Is ClCNO linear or bent?

Let ρ be the departure of the Cl–C–N angle of ClCNO from 180°, in radians, and model the bend as motion in a whole plane with radius ρ. In cm⁻¹,

H = −2.43∇² + V, V = −1169ρ² + 2724ρ⁴.

V was fitted to CCSD(T)/def2-TZVPP energies along a relaxed scan to ρ = 0.9 (rms error 1 cm⁻¹), and K = 2.43 comes from the mass-weighted length of that path's inner part; the rounded numbers define H. Its levels E(n, ℓ) have n radial nodes and angular momentum ℓ. Bound γ = 1 − 4[E(0,1) − E(0,0)]/[E(1,0) − E(0,0)], which is −1 for a harmonic linear molecule and +1 for a rigidly bent one. All claims are about this model, not about experiment.

Bounds, including derived ones, are rounded outwards (lower ones down, upper ones up). Slacks come from the printed numbers.

V is lowest, −125.42, at an angle of 153.5°. Put t = ρ². The uncertainty relation in sector ℓ is ⟨−∇²⟩⟨t⟩ ≥ (ℓ + 1)², so a line under V(t) gives a bound. V exceeds its tangent at t = b by 2724(t − b)². For ℓ = 0, b = 0.224 gives −136.68 + 2√(2.43·51.352), so E(0,0) ≥ −115. For ℓ = 1, b = 0.244 gives −162.18 + 4√(2.43·160.312), so E(0,1) ≥ −84. For ℓ = 2, b = 0.27 gives −198.58 + 6√(2.43·301.96), so E(0,2) ≥ −37.

From above, the radial function ρ^p exp(−kt) has ⟨tʲ⟩ = (p + 1)…(p + j)/(2k)ʲ and kinetic energy 2Kk(1 + ℓ²/p), or 2Kk at ℓ = 0. For ℓ = 0, p = 2 and k = 7.94 give kinetic energy 38.59 and ⟨V⟩ = −220.84 + 129.62, so E(0,0) ≤ −52.6. For ℓ = 1, p = 2 and k = 7.54 give kinetic energy 54.97 and ⟨V⟩ = −232.56 + 143.74, so E(0,1) ≤ −33.8. For ℓ = 2, p = 4 and k = 10.3 give kinetic energy 100.12 and ⟨V⟩ = −283.74 + 192.57, so E(0,2) ≤ 9.0.

Barta's bound, the least local energy Hψ/ψ of a nodeless radial function, can follow the shape of V. The function exp(−19.17t)(1 + 2.23t)^11 has local energy

(−52.0992 − 617.209t + 2891.26t² − 11427.4t³ + 13546.2t⁴)/(1 + 2.23t)²,

which dips to −63.59 at t = 0.087 and −63.37 at t = 0.33. The table gives its minimum, checked by Sturm's theorem, and each bound's slack, which is its distance to the opposite bound in the last row of the final table, relative to the zero-point energy 63.52.

ℓ | Barta's function | bound | slack | slack of the tangent | slack from above
0 | exp(−19.17t)(1 + 2.23t)^11 | −63.6 | 2.7% | 84% | 15%
1 | ρ exp(−24.378t)(1 + 1.3t)^20 | −39.16 | 1.5% | 72% | 6.9%
2 | ρ² exp(−27.67t)(1 + 0.934t)^29 | 5.67 | 1.2% | 68% | 4.0%

E(1,0) has a node, so Barta's bound does not reach it. Write V = −916.3536 + 1990.84ρ² + 2724(ρ² − 0.58)², and replace the square of R = ρ² − 0.58 by RPR ≤ R², where P projects on N states of the oscillator in front, as Bazley and Fox do. That lowers every level and leaves a finite matrix. With Ritz values from above, in N + 1 states:

N | E(0,0) | E(0,1) | E(0,2) | E(1,0) | γ | time
2 | [−233, −53] | [−109, −33] | [−10, 9] | [−20, 99] | [−24, 1] | 10 ms
4 | [−62.74, −61.86] | [−38.93, −38.15] | [5.97, 6.48] | [60.0, 62.7] | [0.192, 0.269] | 20 ms
6 | [−61.9049, −61.9015] | [−38.2102, −38.2032] | [6.4279, 6.4349] | [62.555, 62.572] | [0.23823, 0.23870] | 20 ms
8 | [−61.901881, −61.901838] | [−38.20395, −38.20384] | [6.43412, 6.43423] | [62.56933, 62.56962] | [0.238440, 0.238448] | 20 ms

So in this model ClCNO is quasi-linear, on the bent side. Its ground level lies below the barrier to linearity, by about 61.9 cm⁻¹. E(1,0) − E(0,2), which is zero for an oscillator, lies in [56.135, 56.136].

Gaps and ratios use the printed bounds unless stated. Intermediate decimals and uncertified values are each rounded from full precision. The verdict uses the row N = 8.